Classical spins with Dzyaloshinskii–Moriya terms on the diamond lattice, with J₁, D₁, J₂ and J₃

The infinite diamond lattice has sites (0,0,0), (1,1,1), repeated with periods (2,2,0), (2,0,2) and (0,2,2), with metric R² = x² + y² + z². Each site has a classical unit vector S in three dimensions, and each pair of class 1 has the energy J₁ S·S′ + D₁ n·(S×S′), each pair of class 2 has the energy J₂ S·S′ and each pair of class 3 has the energy J₃ S·S′. For the separation (x, y, z) from S to S′, n is the shortest integer vector along it.

class | R² | example | pairs per site
1 | 3 | (0,0,0) to (1,1,1) | 2
2 | 8 | (0,0,0) to (2,2,0) | 6
3 | 11 | (0,0,0) to (−3,1,1) | 6

Bound the ground-state energy per site, E₀, for (J₁, D₁, J₂, J₃) = (2, 4, 1, −2), (5, −3, 1, −1), (−6, −3, 2, 2) and (−3, −5, −1, −2).

Decimal bounds are rounded outwards (lower ones down, upper ones up). Gaps come from the printed bounds.

The Luttinger–Tisza method relaxes |S| = 1 on every site to ⟨|S|²⟩ = 1 on average. The energy is then a quadratic form in Fourier modes, so E₀ ≥ min λ(k), where λ is the lowest eigenvalue of Λ = ½ Σ M e^(ik·r), summed over the separations r from one sublattice to another, with M the matrix of a bond S·MS′. Here k·r = ux + vy + wz, and the sublattices are those of (0,0,0) and (1,1,1). The nonzero upper entries are
Λ(1x,1x) = Λ(1y,1y) = Λ(1z,1z) = Λ(2x,2x) = Λ(2y,2y) = Λ(2z,2z) = 2J₂(cos 2u cos 2v + cos 2u cos 2w + cos 2v cos 2w)
Λ(1x,2x) = Λ(1y,2y) = Λ(1z,2z) = 2J₁(cos u cos v cos w − i sin u sin v sin w) + 2J₃(cos 3u cos v cos w + i sin 3u sin v sin w + cos u cos 3v cos w + i sin u sin 3v sin w + cos u cos v cos 3w + i sin u sin v sin 3w)
Λ(1x,2y) = 2D₁(i cos u cos v sin w − sin u sin v cos w)
Λ(1x,2z) = −2D₁(i cos u sin v cos w − sin u cos v sin w)
Λ(1y,2x) = −2D₁(i cos u cos v sin w − sin u sin v cos w)
Λ(1y,2z) = −2D₁(cos u sin v sin w − i sin u cos v cos w)
Λ(1z,2x) = 2D₁(i cos u sin v cos w − sin u cos v sin w)
Λ(1z,2y) = 2D₁(cos u sin v sin w − i sin u cos v cos w)

Symmetric points of the zone, with some exact eigenvalues, are:
k₁ = (0°, 0°, 0°): 6J₂ − 2J₁ − 6J₃ (×3), 2J₁ + 6J₂ + 6J₃ (×3)
k₂ = (90°, 0°, 0°): −2D₁ − 2J₂ (×2), −2J₂ (×2), 2D₁ − 2J₂ (×2)
k₃ = (90°, 45°, 0°): −2D₁ − 2J₂ (×2), −2J₂ (×2), 2D₁ − 2J₂ (×2)
k₄ = (45°, 45°, 45°): J₁ − 3J₃, 3J₃ − J₁, and four more

For (2, 4, 1, −2), the largest singular value of M is √52 in class 1, 1 in class 2 and 2 in class 3, so term by term E₀ ≥ −2·√52 − 6·1 − 6·2 ≥ −32.43.
In floating point, λ = −2, −10, −10, −10.5830 at the symmetric points. The least found is −12.0347, at k = (57.6°, 57.3°, 16.4°). A grid of N steps along each reciprocal period misses at most B(2π/N)²/8, where B sums bounds on Λ's second derivatives in those phases. With B = 45, the grids N = 8, 64, 256 (refined only where needed, in interval arithmetic) have the least λ = −12.0310, −12.0343, −12.03473, and so prove E₀ ≥ −15.6, −12.089, −12.0382, in 20 s. The eigenvector there is elliptical, with axis ratio 0.70 on the first sublattice.
Noncoplanar spins, optimized in the 6-site cell with periods (2,0,2), (0,4,0), (−2,2,4) (directions not listed), have energies per site, coupling by coupling, of (−0.8420, −6.8006, −1.4740, −2.5316) and E ≤ −11.6482. So −12.0382 ≤ E₀ ≤ −11.6482. Relative to the size of the upper bound, the gaps were 178% (terms) and 3.3% (Luttinger–Tisza).

For (5, −3, 1, −1), the largest singular value of M is √52 in class 1, 1 in class 2 and 1 in class 3, so term by term E₀ ≥ −2·√52 − 6·1 − 6·1 ≥ −26.43.
Here λ = 2, −8, −8, −9.5394 at the symmetric points. The least found is −10.7595, at k = (50.2°, 50.2°, 0°). With B = 135/4, the grids N = 8, 64, 8192 have the least λ = −10.6418, −10.7579, −10.75947, and so prove E₀ ≥ −13.3, −10.799, −10.7595, in 40 s. The eigenvector there is elliptical, with axis ratio 0.89 on the first sublattice.
Noncoplanar spins, optimized in the 8-site cell with periods (2,0,2), (2,4,−2), (−2,2,4) (directions not listed), have energies (−3.34830, −5.03251, −1, −1.22895) and E ≤ −10.6097. So −10.7595 ≤ E₀ ≤ −10.6097. The gaps were 149% (terms) and 1.4% (Luttinger–Tisza).

For (−6, −3, 2, 2), the largest singular value of M is √63 in class 1, 2 in class 2 and 2 in class 3, so term by term E₀ ≥ −2·√63 − 6·2 − 6·2 ≥ −39.88.
Here λ = 12, −10, −10, −13.0767 at the symmetric points. The least found is −14.1727, at k = (55.3°, 55.3°, 23°). With B = 225/4, the grids N = 8, 64, 512 have the least λ = −14.0817, −14.1724, −14.1727, and so prove E₀ ≥ −18.5, −14.241, −14.1738, in 30 s. The eigenvector there is elliptical, with axis ratio 0.79 on the first sublattice.
Noncoplanar spins, optimized in the 8-site cell with periods (2,0,2), (2,4,−2), (−2,2,4) (directions not listed), have energies (−4.1209, −4.7801, −2, −2.6797) and E ≤ −13.5807. Coplanar spins at azimuth k·r + φ on the site at r (one φ for each sublattice), with k = (62.7°, 31.6°, 31.6°), φ = (0°, 27.5°), all at polar angle 90° (as whenever none is given), turning right-handedly about (1,0,0) and averaged over a common phase, have energies (−4.8934, −3.0819, −1.2763, −4.4227) and E ≤ −13.6743. So −14.1738 ≤ E₀ ≤ −13.6743. The gaps were 192% (terms) and 3.7% (Luttinger–Tisza).

For (−3, −5, −1, −2), the largest singular value of M is √84 in class 1, 1 in class 2 and 2 in class 3, so term by term E₀ ≥ −2·√84 − 6·1 − 6·2 ≥ −36.34.
Here λ = −24, −8, −8, −9.1652 at the symmetric points. The least found is −24.7607, at k = (8.8°, 0°, 0°). With B = 387/8, the grids N = 8, 64, 8192 have the least λ = −24, −24.7595, −24.76067, and so prove E₀ ≥ −27.8, −24.818, −24.7607, in 8 s.
Parallel spins along (0,−1,0) have energies (−6, 0, −6, −12) and E = −24. Coplanar spins with k = (8.8°, 0°, 0°), φ = (0°, 0°), turning right-handedly about (1,0,0) and averaged over a common phase, have energies (−5.92937, −1.52986, −5.81276, −11.48867) and E ≤ −24.7606. So −24.7607 ≤ E₀ ≤ −24.7606. The gaps were 47% (terms) and 0.00040% (Luttinger–Tisza, all from the grid and rounding).